Heisenberg network of seven spins with a mode that stretches one bond and shortens another

With Pauli matrices X, Y, Z, and no cut-off on the quanta, whose energy is the unit,
H = h + a†a + gV(a + a†), g = 0.5,
h = 0.25(X₁X₂ + Y₁Y₂ + Z₁Z₂ + X₂X₃ + Y₂Y₃ + Z₂Z₃ + X₂X₄ + Y₂Y₄ + Z₂Z₄ + X₂X₅ + Y₂Y₅ + Z₂Z₅ + X₃X₄ + Y₃Y₄ + Z₃Z₄ + X₄X₅ + Y₄Y₅ + Z₄Z₅ + X₅X₆ + Y₅Y₆ + Z₅Z₆ + X₅X₇ + Y₅Y₇ + Z₅Z₇),
V = X₂X₄ + Y₂Y₄ + Z₂Z₄ − X₃X₄ − Y₃Y₄ − Z₃Z₄.
Enclose the lowest energy E.

Bounds are rounded outwards (lower ones down, upper ones up). Gaps come from the printed numbers.

h has the lowest level −2.724. With |A|² = A†A, dropping |a + gV|² leaves h − 0.25V² ≥ −5.690, where
V² = 6 − 2(X₂X₃ + Y₂Y₃ + Z₂Z₃ + X₂X₄ + Y₂Y₄ + Z₂Z₄ + X₃X₄ + Y₃Y₄ + Z₃Z₄).
The bound ignores the commutators
C = [h, V] = −0.5i(X₁Y₂Z₄ − X₁Z₂Y₄ − Y₁X₂Z₄ + Y₁Z₂X₄ + Z₁X₂Y₄ − Z₁Y₂X₄ + X₃Y₄Z₅ − X₃Z₄Y₅ − Y₃X₄Z₅ + Y₃Z₄X₅ + Z₃X₄Y₅ − Z₃Y₄X₅),
D = [V, C] = −2(X₁X₂ + Y₁Y₂ + Z₁Z₂ − X₁X₄ − Y₁Y₄ − Z₁Z₄ − X₃X₅ − Y₃Y₅ − Z₃Z₅ + X₄X₅ + Y₄Y₅ + Z₄Z₅) + X₁Y₂X₃Y₄ − X₁Y₂Y₃X₄ + X₁Z₂X₃Z₄ − X₁Z₂Z₃X₄ − Y₁X₂X₃Y₄ + Y₁X₂Y₃X₄ + Y₁Z₂Y₃Z₄ − Y₁Z₂Z₃Y₄ − Z₁X₂X₃Z₄ + Z₁X₂Z₃X₄ − Z₁Y₂Y₃Z₄ + Z₁Y₂Z₃Y₄ + X₂X₃Y₄Y₅ + X₂X₃Z₄Z₅ − X₂Y₃Y₄X₅ − X₂Z₃Z₄X₅ − Y₂X₃X₄Y₅ + Y₂Y₃X₄X₅ + Y₂Y₃Z₄Z₅ − Y₂Z₃Z₄Y₅ − Z₂X₃X₄Z₅ − Z₂Y₃Y₄Z₅ + Z₂Z₃X₄X₅ + Z₂Z₃Y₄Y₅,
C†C = 3 − 0.5(X₁X₂ + Y₁Y₂ + Z₁Z₂ + X₁X₄ + Y₁Y₄ + Z₁Z₄ + X₂X₄ + Y₂Y₄ + Z₂Z₄ + X₃X₄ + Y₃Y₄ + Z₃Z₄ + X₃X₅ + Y₃Y₅ + Z₃Z₅ + X₄X₅ + Y₄Y₅ + Z₄Z₅) − 0.5(X₁Y₂X₃Y₅ − X₁Y₂Y₃X₅ + X₁Z₂X₃Z₅ − X₁Z₂Z₃X₅ − Y₁X₂X₃Y₅ + Y₁X₂Y₃X₅ + Y₁Z₂Y₃Z₅ − Y₁Z₂Z₃Y₅ − Z₁X₂X₃Z₅ + Z₁X₂Z₃X₅ − Z₁Y₂Y₃Z₅ + Z₁Y₂Z₃Y₅).

Eigenstates have ⟨[H, Va]⟩ = ⟨(C − V)a − gV²⟩ = 0. Adding cg times this and its adjoint turns the square into |a + g(1 − c)V − gcC|², and leaves h − g²[(1 + c²)V² − c(1 − c)D + c²C†C]. Its lowest level, a lower bound on E for any c, is at least −5.666 at c = 0.02, −5.657 at 0.03, −5.648 at 0.05, −5.665 at 0.1 and −5.731 at 0.15 (near the best of eleven values tried, 40 ms in all). For c = 0.05 the operator is
h − 0.250625V² + 0.011875D − 0.000625C†C.

The adiabatic bound works with the coordinate q = (a + a†)/2 instead. The zero-point energy of an oscillator of frequency κ gives a†a ≥ (1 − κ²)q² − (1 − κ)/2, and what is left can be minimized at each q. The lowest level of h + qV is concave in q, so it lies above its chords, and its slope is at most 3.5 in size. At q = −2, −1.75, …, 2 it is at least −9.555, −8.691, −7.828, −6.965, −6.104, −5.244, −4.388, −3.54, −2.724, −2.824, −3.64, −4.484, −5.336, −6.194, −7.053, −7.915, −8.777. With κ = 0.1 the worst piece is −2.65 + 3.452q + 0.99q² − 0.45, at q ≈ −1.743, so E ≥ −6.110. A finer and wider grid gives −6.110 at κ = 0.1, and a coherent state at q = −1.75 gives E ≤ −5.628.

Ritz gives −3.962 with 1 quantum, −4.645 with 2, −5.308 with 4, −5.615 with 8 and −5.6300755 with 16. From below, E ≥ x if every 128×128 pivot Fₙ = h + n − x − (n + 1)g²VFₙ₊₁⁻¹V is positive, where a completed square shows Fₙ ≥ n/2 for large n. With that and Ritz at 33 quanta, E is in [−5.6300758, −5.6300757] (0.5 s). Relative to the shift from h's level (≈ 2.91) the gaps are 2.1% (square), 0.62% (commutator) and 16% (adiabatic).

uncertified means | h | V² | D | C†C
lowest level at c = 0 | −2.70 | 11.94 | 5.85 | 5.36
at c = 0.05 | −2.68 | 11.96 | 2.97 | 5.45
Ritz state, with ⟨a†a⟩ ≈ 3.0 | −2.65 | 11.98 | 1.01 | 5.48

As g varies, with the lower bounds on the left:
g | square | commutator (c) | adiabatic (κ) | E | coherent state
0.125 | −2.907 | −2.901 (0.15) | −3.178 (0.6) | [−2.890, −2.889] | −2.881
0.25 | −3.459 | −3.438 (0.1) | −3.832 (0.3) | [−3.416, −3.415] | −3.409
0.375 | −4.386 | −4.353 (0.1) | −4.791 (0.15) | [−4.330, −4.329] | −4.327
0.5 | −5.690 | −5.648 (0.05) | −6.110 (0.1) | [−5.631, −5.630] | −5.628
0.75 | −9.430 | −9.379 (0.03) | −9.861 (0.05) | [−9.370, −9.369] | −9.368
1 | −14.674 | −14.621 (0.02) | −15.115 (0) | [−14.615, −14.614] | −14.613